Temple and Schur bounds for Cr₅ as a 5-site fragment of the triangular lattice

All 5 sites are Cr³⁺ (s = 3/2). H = Σ J Sᵢ·Sⱼ over 6 bonds (model values, cm⁻¹):
J = 20 on 1–2, 1–3, 2–4, 3–4, 3–5
J = 15 on 2–3
Bound E(S), the lowest energy of total spin S, and find the ground state's spin.

Bounds are rounded outwards (lower ones down, upper ones up), and the squared elements w and the terms of Schur's sum are rounded up. Errors and differences come from the printed numbers.

With S(…) summing spins, H is H₀ = 20 S(1,4)·S₂ + 20 S(1,2,4,5)·S₃ plus V = −5 S₂·S₃. If S(1,4), S(1,2,4) and S(1,2,4,5) have spins a, b and c, H₀ has Kambe's levels ε = −10 a(a+1) + 10 b(b+1) − 10 c(c+1) + 10 S(S+1) − 75. Also −5 S₂·S₃ ≥ −5×(3/2)×(3/2) = −11.25.

By Weyl, a sector's nth level is at least its nth ε − 11.25; ρ is this bound for n = 2. Its first Kambe state has ⟨H⟩ = η ≥ E, where each bond of V adds J × projection factors × the dot product of the groups it joins. V's squared elements w to other states follow from 6j symbols, and only nonzero ones are listed. Temple gives E ≥ η − Σw/(ρ − η) if η < ρ. The Schur complement gives E ≥ L if L < ρ and Σ w/(ε − 11.25 − L) ≤ η − L.

S = 3/2, 34 multiplets: (a, b, c) = (3, 3/2, 3) at ε = −240, (3, 5/2, 3) at −190, (3, 3/2, 2) at −180, (2, 3/2, 3) at −180, …
  η = −240 − 5×(−3/10)×(−6) = −249, and ρ = −201.25.
  To (3, 5/2, 3) at −190: w = 5²×24/25 = 24
  To (3, 3/2, 2) at −180: w = 5²×567/2000 = 7.0875
  To (3, 5/2, 2) at −130: w = 5²×3/125 = 0.6
  Temple: E ≥ −249 − 31.6875/47.75 ≥ −249.664.
  Schur: L = −249.624 works, as 24/48.374 + 7.0875/58.374 + 0.6/108.374 ≤ 0.4962 + 0.1215 + 0.0056 = 0.6233 ≤ 0.624.

S = 5/2, 36 multiplets: (a, b, c) = (3, 5/2, 4) at ε = −220, (3, 3/2, 3) at −190, (2, 5/2, 4) at −160, (3, 7/2, 4) at −150, …
  η = −220 − 5×(1/56)×(−15/2), between −219.3304 and −219.3303, and ρ = −201.25.
  To (3, 3/2, 3) at −190: w = 5²×27/14 < 48.22
  To (3, 7/2, 4) at −150: w = 5²×6075/12544 < 12.11
  To (3, 5/2, 3) at −140: w = 5²×81/87808 < 0.02307
  To (3, 7/2, 3) at −70: w = 5²×675/87808 < 0.1922
  Temple: E ≥ −219.3304 − 60.54527/18.0803 ≥ −222.680.
  Schur: L = −221.871 works, as 48.22/20.621 + 12.11/60.621 + 0.02307/70.621 + 0.1922/140.621 ≤ 2.3384 + 0.1998 + 0.0004 + 0.0014 = 2.54 ≤ 2.5406.

S = 1/2, 20 multiplets: (a, b, c) = (3, 3/2, 2) at ε = −210, (2, 1/2, 2) at −180, (3, 3/2, 1) at −170, (3, 5/2, 2) at −160, …
  η = −210 − 5×(−3/10)×(−9/2) = −216.75, and ρ = −191.25.
  To (3, 3/2, 1) at −170: w = 5²×27/100 = 6.75
  To (3, 5/2, 2) at −160: w = 5²×189/100 = 47.25
  To (3, 5/2, 1) at −120: w = 5²×3/100 = 0.75
  Temple: E ≥ −216.75 − 54.75/25.5 ≥ −218.898.
  Schur: L = −217.955 works, as 6.75/36.705 + 47.25/46.705 + 0.75/86.705 ≤ 0.1839 + 1.0117 + 0.0087 = 1.2043 ≤ 1.205.

Diagonalization certifies −249.48175 ≤ E(3/2) ≤ −249.48174. Errors from that upper end, relative to η − E ≈ −249 + 249.48174 = 0.48174, with Schur and Ritz keeping the lowest Kambe states exactly:
  Weyl: ≥ −251.25 (367%)
  Temple: ≥ −249.664 (38%)
  1 state: ≥ −249.624 (30%), ≤ −249 (100%)
  2 states: ≥ −249.4890 (1.5%), ≤ −249.399 (17%)
  4 to 5 states: ≥ −249.4831 (0.28%), ≤ −249.4738 (1.6%)
  9 states: ≥ −249.48187 (0.027%), ≤ −249.48096 (0.16%)
Second-order perturbation theory, −249 − 24/50 − 7.0875/60 − 0.6/110 ≈ −249.604, is too low by 25% of η − E.

For other spins Weyl gives E(7/2) ≥ −191.25 from (3, 7/2, 5), E(9/2) ≥ −131.25 from (3, 9/2, 6), E(11/2) ≥ −21.25 from (3, 9/2, 6), and no less for the rest. So S = 3/2 is lowest, by between −221.871 + 249.48174 = 27.61074 and −219.3303 + 249.48175 = 30.15145 cm⁻¹.